Five spins coupled to three boson modes

X and Z are Pauli matrices, a string is a product of them, and a₁, a₂ and a₃ annihilate bosons. Enclose the lowest eigenvalue E₀ of
  (a) H = −2Z₄Z₅ − 4X₁ − 4X₂ − 3X₃ − 3X₄ − 2X₅ + 4a₁†a₁ + (a₁ + a₁†)(2Z₁ + Z₂ + Z₄ + Z₅) + a₂†a₂ + (a₂ + a₂†)(2Z₁ + Z₃ + Z₄ + 2Z₅) + a₃†a₃ + (a₃ + a₃†)(Z₃ + Z₄ + 2Z₅)
  (b) H = −Z₄Z₅ − X₁ − 3X₂ − 2X₃ − X₄ − 2X₅ + a₁†a₁ + (a₁ + a₁†)(2Z₁ + Z₂ + 2Z₄ + Z₅) + a₂†a₂ + (a₂ + a₂†)(2Z₁ + Z₃ − Z₄ + 2Z₅) + a₃†a₃ + (a₃ + a₃†)(Z₃ + 2Z₄ + 2Z₅)
  (c) H = Z₄Z₅ − 3X₁ − 4X₂ − X₃ − X₄ − X₅ + 2a₁†a₁ + (a₁ + a₁†)(Z₁ + Z₂ + Z₄ + 2Z₅) + a₂†a₂ + (a₂ + a₂†)(2Z₁ + Z₃ + Z₄ − Z₅) + 4a₃†a₃ + (a₃ + a₃†)(Z₃ + 2Z₄ + Z₅)

Bounds are rounded outwards (lower ones down, upper ones up). Percentages come from the rounded numbers as printed.

(a) A mode of frequency ω that couples to a spin operator Q has ωa†a + (a + a†)Q = ω(a + Q/ω)†(a + Q/ω) − Q²/ω. The first term is nonnegative, and is dropped. Here Q²/ω is
  (2Z₁ + Z₂ + Z₄ + Z₅)²/4 = 7/4 + Z₁Z₂ + Z₁Z₄ + Z₁Z₅ + (1/2)Z₂Z₄ + (1/2)Z₂Z₅ + (1/2)Z₄Z₅, for a₁
  (2Z₁ + Z₃ + Z₄ + 2Z₅)²/1 = 10 + 4Z₁Z₃ + 4Z₁Z₄ + 8Z₁Z₅ + 2Z₃Z₄ + 4Z₃Z₅ + 4Z₄Z₅, for a₂
  (Z₃ + Z₄ + 2Z₅)²/1 = 6 + 2Z₃Z₄ + 4Z₃Z₅ + 4Z₄Z₅, for a₃
so H ≥ −71/4 + K, with K = −(21/2)Z₄Z₅ − 4X₁ − 4X₂ − 3X₃ − 3X₄ − 2X₅ − Z₁Z₂ − 5Z₁Z₄ − 9Z₁Z₅ − (1/2)Z₂Z₄ − (1/2)Z₂Z₅ − 4Z₁Z₃ − 4Z₃Z₄ − 8Z₃Z₅. On any set of mutually anticommuting strings P, Σ⟨P⟩² ≤ 1, because the operator Σ⟨P⟩P has the mean Σ⟨P⟩² and squares to that same number. These inequalities can be added with weights. The weighted sets
  2 × {X₂, Z₁Z₂}
  4 × {X₁, Z₁Z₃}
  5 × {X₁, Z₁Z₄}
  1 × {X₂, Z₂Z₄}
  4 × {X₃, Z₃Z₄}
  4 × {X₁, Z₁Z₅}
  4 × {X₅, Z₁Z₅}
  1 × {X₂, Z₂Z₅}
  6 × {X₃, Z₃Z₅}
  2 × {X₅, Z₃Z₅}
  10 × {Z₄Z₅, X₄}
add up to 10⟨Z₄Z₅⟩² + 13⟨X₁⟩² + 4⟨X₂⟩² + 10⟨X₃⟩² + 10⟨X₄⟩² + 6⟨X₅⟩² + 2⟨Z₁Z₂⟩² + 5⟨Z₁Z₄⟩² + 8⟨Z₁Z₅⟩² + ⟨Z₂Z₄⟩² + ⟨Z₂Z₅⟩² + 4⟨Z₁Z₃⟩² + 4⟨Z₃Z₄⟩² + 8⟨Z₃Z₅⟩² ≤ 43. By Cauchy–Schwarz, with each squared coupling divided by its coefficient in that sum,
  ⟨K⟩² ≤ 43·((441/4)/10 + 16/13 + 16/4 + 9/10 + 9/10 + 4/6 + 1/2 + 25/5 + 81/8 + (1/4)/1 + (1/4)/1 + 16/4 + 16/4 + 64/8) = 1705423/780,
so E₀ ≥ −64.5094.

For an upper bound, give the spins (⟨Z⟩, ⟨X⟩) = (1, 0), (0.6, 0.8), (0.96, 0.28), (1, 0), (1, 0), so that ⟨Q⟩ is 4.6 for a₁, 5.96 for a₂ and 3.96 for a₃. A coherent state with a = −⟨Q⟩/ω adds −⟨Q⟩²/ω, and ⟨H⟩ = −2 − 4·0.8 − 3·0.28 − 0.25·21.16 − 35.5216 − 15.6816 = −62.5332.

Hence −64.5094 ≤ E₀ ≤ −62.5332, a gap of 3.2% of the trial energy's depth below the mean over all spin states with no bosons (at 0).

(b) Here Q²/ω is
  (2Z₁ + Z₂ + 2Z₄ + Z₅)²/1 = 10 + 4Z₁Z₂ + 8Z₁Z₄ + 4Z₁Z₅ + 4Z₂Z₄ + 2Z₂Z₅ + 4Z₄Z₅, for a₁
  (2Z₁ + Z₃ − Z₄ + 2Z₅)²/1 = 10 + 4Z₁Z₃ − 4Z₁Z₄ + 8Z₁Z₅ − 2Z₃Z₄ + 4Z₃Z₅ − 4Z₄Z₅, for a₂
  (Z₃ + 2Z₄ + 2Z₅)²/1 = 9 + 4Z₃Z₄ + 4Z₃Z₅ + 8Z₄Z₅, for a₃
so H ≥ −29 + K, with K = −9Z₄Z₅ − X₁ − 3X₂ − 2X₃ − X₄ − 2X₅ − 4Z₁Z₂ − 4Z₁Z₄ − 12Z₁Z₅ − 4Z₂Z₄ − 2Z₂Z₅ − 4Z₁Z₃ − 2Z₃Z₄ − 8Z₃Z₅. The weighted sets
  4 × {X₂, Z₁Z₂}
  1 × {X₁, Z₁Z₃}
  3 × {X₃, Z₁Z₃}
  4 × {X₁, Z₁Z₄}
  4 × {X₂, Z₂Z₄}
  2 × {X₃, Z₃Z₄}
  1 × {X₁, Z₁Z₅}
  10 × {X₅, Z₁Z₅}
  2 × {X₂, Z₂Z₅}
  8 × {X₃, Z₃Z₅}
  6 × {Z₄Z₅, X₄}
  2 × {Z₄Z₅, X₅}
add up to 8⟨Z₄Z₅⟩² + 6⟨X₁⟩² + 10⟨X₂⟩² + 13⟨X₃⟩² + 6⟨X₄⟩² + 12⟨X₅⟩² + 4⟨Z₁Z₂⟩² + 4⟨Z₁Z₄⟩² + 11⟨Z₁Z₅⟩² + 4⟨Z₂Z₄⟩² + 2⟨Z₂Z₅⟩² + 4⟨Z₁Z₃⟩² + 2⟨Z₃Z₄⟩² + 8⟨Z₃Z₅⟩² ≤ 47. By Cauchy–Schwarz,
  ⟨K⟩² ≤ 47·(81/8 + 1/6 + 9/10 + 4/13 + 1/6 + 4/12 + 16/4 + 16/4 + 144/11 + 16/4 + 4/2 + 16/4 + 4/2 + 64/8) = 42818363/17160,
so E₀ ≥ −78.9525.

For an upper bound, give the spins (⟨Z⟩, ⟨X⟩) = (−1, 0), (−0.96, 0.28), (−1, 0), (−1, 0), (−1, 0), so that ⟨Q⟩ is −5.96 for a₁, −4 for a₂ and −5 for a₃. Then ⟨H⟩ = −(−1)·(−1) − 3·0.28 − 35.5216 − 16 − 25 = −78.3616.

Hence −78.9525 ≤ E₀ ≤ −78.3616, a gap of 0.75% of the trial energy's depth below the mean over all spin states with no bosons (at 0).

(c) Here Q²/ω is
  (Z₁ + Z₂ + Z₄ + 2Z₅)²/2 = 7/2 + Z₁Z₂ + Z₁Z₄ + 2Z₁Z₅ + Z₂Z₄ + 2Z₂Z₅ + 2Z₄Z₅, for a₁
  (2Z₁ + Z₃ + Z₄ − Z₅)²/1 = 7 + 4Z₁Z₃ + 4Z₁Z₄ − 4Z₁Z₅ + 2Z₃Z₄ − 2Z₃Z₅ − 2Z₄Z₅, for a₂
  (Z₃ + 2Z₄ + Z₅)²/4 = 3/2 + Z₃Z₄ + (1/2)Z₃Z₅ + Z₄Z₅, for a₃
so H ≥ −12 + K, with K = −3X₁ − 4X₂ − X₃ − X₄ − X₅ − Z₁Z₂ − 5Z₁Z₄ + 2Z₁Z₅ − Z₂Z₄ − 2Z₂Z₅ − 4Z₁Z₃ − 3Z₃Z₄ + (3/2)Z₃Z₅. The weighted sets
  2 × {X₂, Z₁Z₂}
  6 × {X₁, Z₁Z₃}
  6 × {X₁, Z₁Z₄}
  2 × {X₄, Z₁Z₄}
  2 × {X₂, Z₂Z₄}
  3 × {X₃, Z₃Z₄}
  2 × {X₄, Z₃Z₄}
  3 × {X₅, Z₁Z₅}
  4 × {X₂, Z₂Z₅}
  1 × {X₃, Z₃Z₅}
  1 × {X₅, Z₃Z₅}
add up to 12⟨X₁⟩² + 8⟨X₂⟩² + 4⟨X₃⟩² + 4⟨X₄⟩² + 4⟨X₅⟩² + 2⟨Z₁Z₂⟩² + 8⟨Z₁Z₄⟩² + 3⟨Z₁Z₅⟩² + 2⟨Z₂Z₄⟩² + 4⟨Z₂Z₅⟩² + 6⟨Z₁Z₃⟩² + 5⟨Z₃Z₄⟩² + 2⟨Z₃Z₅⟩² ≤ 32. By Cauchy–Schwarz,
  ⟨K⟩² ≤ 32·(9/12 + 16/8 + 1/4 + 1/4 + 1/4 + 1/2 + 25/8 + 4/3 + 1/2 + 4/4 + 16/6 + 9/5 + (9/4)/2) = 2488/5,
so E₀ ≥ −34.3070.

For an upper bound, give the spins (⟨Z⟩, ⟨X⟩) = (−0.96, 0.28), (0, 1), (−1, 0), (−1, 0), (1, 0), so that ⟨Q⟩ is 0.04 for a₁, −4.92 for a₂ and −2 for a₃. Then ⟨H⟩ = −1 − 3·0.28 − 4 − 0.5·0.0016 − 24.2064 − 0.25·4 = −31.0472.

Hence −34.3070 ≤ E₀ ≤ −31.0472, a gap of 10% of the trial energy's depth below the mean over all spin states with no bosons (at 0).